Weighted clusters for the spin-1/2 Heisenberg model on the bilayer triakis triangular lattice, J = (1, 1, 1, 1)

Spins 1/2 sit on the infinite bilayer triakis triangular lattice. Its 2D cell has six sites (A1, A2, B1 to B4), and A1(1,0) is A1 shifted by (1,0) cells. Each cell's 21 bonds form four symmetry classes:
class 1, J₁ = 1: A1–A1(1,0), A1–A1(0,1), A1–A1(1,−1), A2–A2(1,0), A2–A2(0,1), A2–A2(1,−1) (in a layer, making separate nets)
class 2, J₂ = 1: A1–B1, A1–B1(0,−1), A1–B1(1,−1), A1–B3, A1–B3(−1,0), A1–B3(0,−1), A2–B2, A2–B2(0,−1), A2–B2(1,−1), A2–B4, A2–B4(−1,0), A2–B4(0,−1) (in a layer, making separate nets)
class 3, J₃ = 1: A1–A2 (rungs, making dimers)
class 4, J₄ = 1: B1–B2, B3–B4 (rungs, making dimers)
H = Σ J Sᵢ·Sⱼ counts each bond once, with ħ = 1. Bound the ground-state energy per site, e.

Bounds are rounded outwards (lower ones down, upper ones up). Unless stated otherwise, gaps and percentages come from the printed numbers.

Let c₁, c₂, c₃, c₄ be the means of ⟨S·S⟩ over each class. Then e = c₁ + 2c₂ + (1/6)c₃ + (1/3)c₄. Adding angular momenta shows 3c₂ + c₄ ≥ −3/2 on a four-arm star (B1, A1, B2, A1(0,1), A1(−1,1)) and 6c₁ + 6c₂ + c₃ ≥ −15/4 on a 13-arm star. Multiplying by 1/3 and 1/6 and summing gives e ≥ −1.1250.

Any state bounds e from above. These repeat a unit along the given cell vectors, perhaps with commuting or disjoint gates on top, so that interval arithmetic can evaluate them on the infinite lattice.
optimized unit | repeated by | e ≤
twelve unentangled spins | (1,0) (1,−2) | −0.4166
twelve spins with 42 commuting gates exp(−iθSᶻSᶻ), one a bond, in local axes | (1,0) (1,−2) | −0.5662
one 16-site and one 2-site cluster | (1,1) (1,−2) | −0.5662
one 16-site and one 2-site cluster joined by two 4-site gates | (1,1) (1,−2) | −0.5883

For Anderson's cluster bound, spread one cell's total couplings, 6 for c₁, 12 for c₂, 1 for c₃ and 2 for c₄, over the matching terms in a cluster, to make an operator W. Averaged over its symmetry copies, ⟨W⟩ = 6e in the ground state, so e ≥ λ/6 for its lowest eigenvalue λ. The weights can be tuned, and other terms added with weights that cancel over equivalent places, since neither changes that average. These are six of 44 clusters tried with tuned weights, each the best trade-off of bound and simplicity in its size range, except II, picked as a weaker contrast:
I, a class-2 bond with five of its 13 neighbours: A1, B1, A2, B2, B3(0,−1), A1(0,1), A1(−1,1)
II, a class-4 bond with its six neighbours: B1, B2, A1, A2, A1(0,1), A2(0,1), A1(−1,1), A2(−1,1)
III, a class-3 bond with seven of its 24 neighbours: A1, A2, A1(−1,0), B1(0,−1), B3(−1,0), A1(0,−1), A1(−1,1), B2(0,−1), B4(−1,0)
IV, a triangle with eight of its 20 neighbours: A1, B1, A1(0,1), A1(−1,1), B3, A1(1,0), B2, A2, A2(0,1), B1(1,0), B1(1,−1)
V, B1 with its four neighbours and eight further sites: B1, A1, B2, A1(0,1), A1(−1,1), A2, A2(0,1), A2(−1,1), B3(−1,1), B3, B3(−1,0), A1(1,0), A1(−1,0)
VI, a class-1 bond with ten of its 20 neighbours and four further sites: A1, A1(1,0), B3, B1(1,−1), A1(0,1), A1(1,−1), A2, A2(1,0), B4, B2(1,−1), A2(0,1), A2(1,−1), B1, B1(1,0), B3(0,−1), B3(1,−1)

The table has certified lower bounds on e, with the number of free weights in brackets. The gap is from a row's best bound to the best trial state's energy, relative to that energy's magnitude, 0.5883.
cluster | sites | bonds by class | equal weights | tuned weights | added pair terms | added four-site terms | gap | seconds
I | 7 | 3+5+1+1 | −1.0279 | −0.8220 (4) | −0.8158 (7) | −0.8146 (13) | 38% | 0.1
II | 8 | 6+6+3+1 | −0.8343 | none free | none free | none free | 42% | 0.1
III | 9 | 5+8+1+2 | −0.9138 | −0.7743 (5) | −0.7733 (10) | −0.7631 (73) | 30% | 1
IV | 11 | 6+12+2+1 | −0.9080 | −0.7522 (9) | −0.7477 (20) | not run | 27% | 0.6
V | 13 | 10+14+3+1 | −0.8261 | −0.7389 (13) | −0.7364 (31) | not run | 25% | 4
VI | 16 | 10+20+4+2 | −0.8114 | −0.7232 (9) | −0.7181 (25) | not run | 22% | 32
On VI, tuned weights close 40% of the gap from −0.8114 and added pair terms 2.3%. The 7 sites of I beat the 8 of II by 0.0197.

Number the sites of VI from 1 to 16. Each row's terms share its weight evenly.
for | terms | equal weight | mean in a ground state of that W | tuned weight
c₁ | 1–2 | 0.6 | 0.072 | 1.51
c₁ | 1–5, 1–6, 2–5, 2–6 | 2.4 | 0.112 | 3.45
c₁ | 7–8 | 0.6 | 0.241 | 0.34
c₁ | 7–11, 7–12, 8–11, 8–12 | 2.4 | −0.441 | 0.7
c₂ | 1–3, 1–4, 2–3, 2–4 | 2.4 | −0.217 | 4.92
c₂ | 1–13, 1–15, 2–14, 2–16 | 2.4 | −0.381 | 1.9
c₂ | 3–5, 4–6 | 1.2 | −0.222 | 1.61
c₂ | 5–13, 5–14, 6–15, 6–16 | 2.4 | −0.430 | 0.72
c₂ | 7–9, 7–10, 8–9, 8–10 | 2.4 | −0.210 | 1.97
c₂ | 9–11, 10–12 | 1.2 | 0.144 | 0.88
c₃ | 1–7, 2–8 | 0.5 | −0.179 | 1.11
c₃ | 5–11, 6–12 | 0.5 | 0.045 | −0.11
c₄ | 3–9, 4–10 | 2 | −0.568 | 2
Equal weights let c₂ be −0.430 on 5–13 but 0.144 on the equivalent 9–11. Tuning gives these two terms the weights 0.18 and 0.44, and both means become −0.189 in a mixture of the tuned W's lowest states. For total Sᶻ = 0, 1, 2, 3, 4, W's lowest levels are −4.3392, −4.3379, −4.3379, −4.3379, −4.3379, and no other sector goes below the least of them. With these rounded weights, interval Cholesky factorization proves W ≥ −4.3392, so e ≥ −0.7232.

That optimum still tells apart operators that the lattice makes equivalent. Added terms equalize the sets (a), (b) and (c) in turn, each the best of up to four tried, using nine of the 16 further free weights.
set | added terms | mean just before its turn | weight
(a) | S·S on 3–12, 4–11 | −0.069 | 0.05
(a) | S·S on 5–10, 6–9 | −0.069 | 0.04
(a) | S·S on 7–14, 7–16, 8–13, 8–15 | −0.155 | −0.09
(b) | S·S on 1–9, 1–10, 2–9, 2–10 | 0.116 | 0.13
(b) | S·S on 3–7, 3–8, 4–7, 4–8 | 0.117 | 0.17
(b) | S·S on 3–11, 4–12 | 0.102 | −0.67
(b) | S·S on 5–9, 6–10 | 0.103 | −0.2
(b) | S·S on 7–13, 7–15, 8–14, 8–16 | 0.136 | 0.55
(b) | S·S on 11–13, 11–14, 12–15, 12–16 | 0.119 | 0.02
(c) | S·S on 1–8, 2–7 | 0.058 | 0.04
(c) | S·S on 1–11, 1–12, 2–11, 2–12 | 0.056 | −0.44
(c) | S·S on 5–7, 5–8, 6–7, 6–8 | 0.076 | 0.4
The 13 earlier weights are now 1.68, 3.63, 0.21, 0.48, 5.61, 2.18, 1.56, 0.63, 1.46, 0.56, 1.14, −0.14, 2. With this rounding, W ≥ −4.3140, so e ≥ −0.7190, a gain of 0.0042. With unrounded weights, the three steps bring 28%, 53% and 19% of the gain. The table's −0.7181 comes from a separate certificate, with all 25 free weights tuned to seven decimals.

The best lower bound is the table's entry for VI with added pair terms, whose certificate isn't printed. So −0.7181 ≤ e ≤ −0.5883, which is 0.1717 to 0.3015 below the unentangled state's −0.4166.
uncertified mean | optimum of cluster VI | best trial state | difference × coefficient in e
c₁ | −0.1030 | 0.0687 | 0.1717
c₂ | −0.1908 | −0.2203 | −0.0590
c₃ | −0.3847 | −0.4009 | −0.0027
c₄ | −0.5080 | −0.4490 | 0.0197
The last column adds up to 0.1297, which differs from cluster VI's gap of 0.1298 owing to rounding.

Retuning cluster V, without added terms, at other values of J₂ gives these bounds, beside its uncertified means:
J₂ | e ≥ | c₁ | c₂ | c₃ | c₄
0.25 | −0.5428 | −0.22 | −0.04 | −0.37 | −0.73
0.5 | −0.5748 | −0.19 | −0.09 | −0.41 | −0.67
0.75 | −0.6378 | −0.14 | −0.16 | −0.42 | −0.57
1.25 | −0.8829 | 0.10 | −0.33 | −0.33 | −0.30
1.5 | −1.0603 | 0.17 | −0.37 | −0.25 | −0.23
2 | −1.4402 | 0.19 | −0.38 | −0.22 | −0.20
Used as a trial state at another J₂, the original ground state has energy e + (2c₂)(J₂ − 1), which can't be below that row's bound. Since e ≤ −0.5883, J₂ = 2 gives c₂ ≥ (−1.4402 + 0.5883)/2 ≥ −0.426 and J₂ = 0.25 gives c₂ ≤ (−0.5428 + 0.5883)/(−1.5) ≤ −0.030.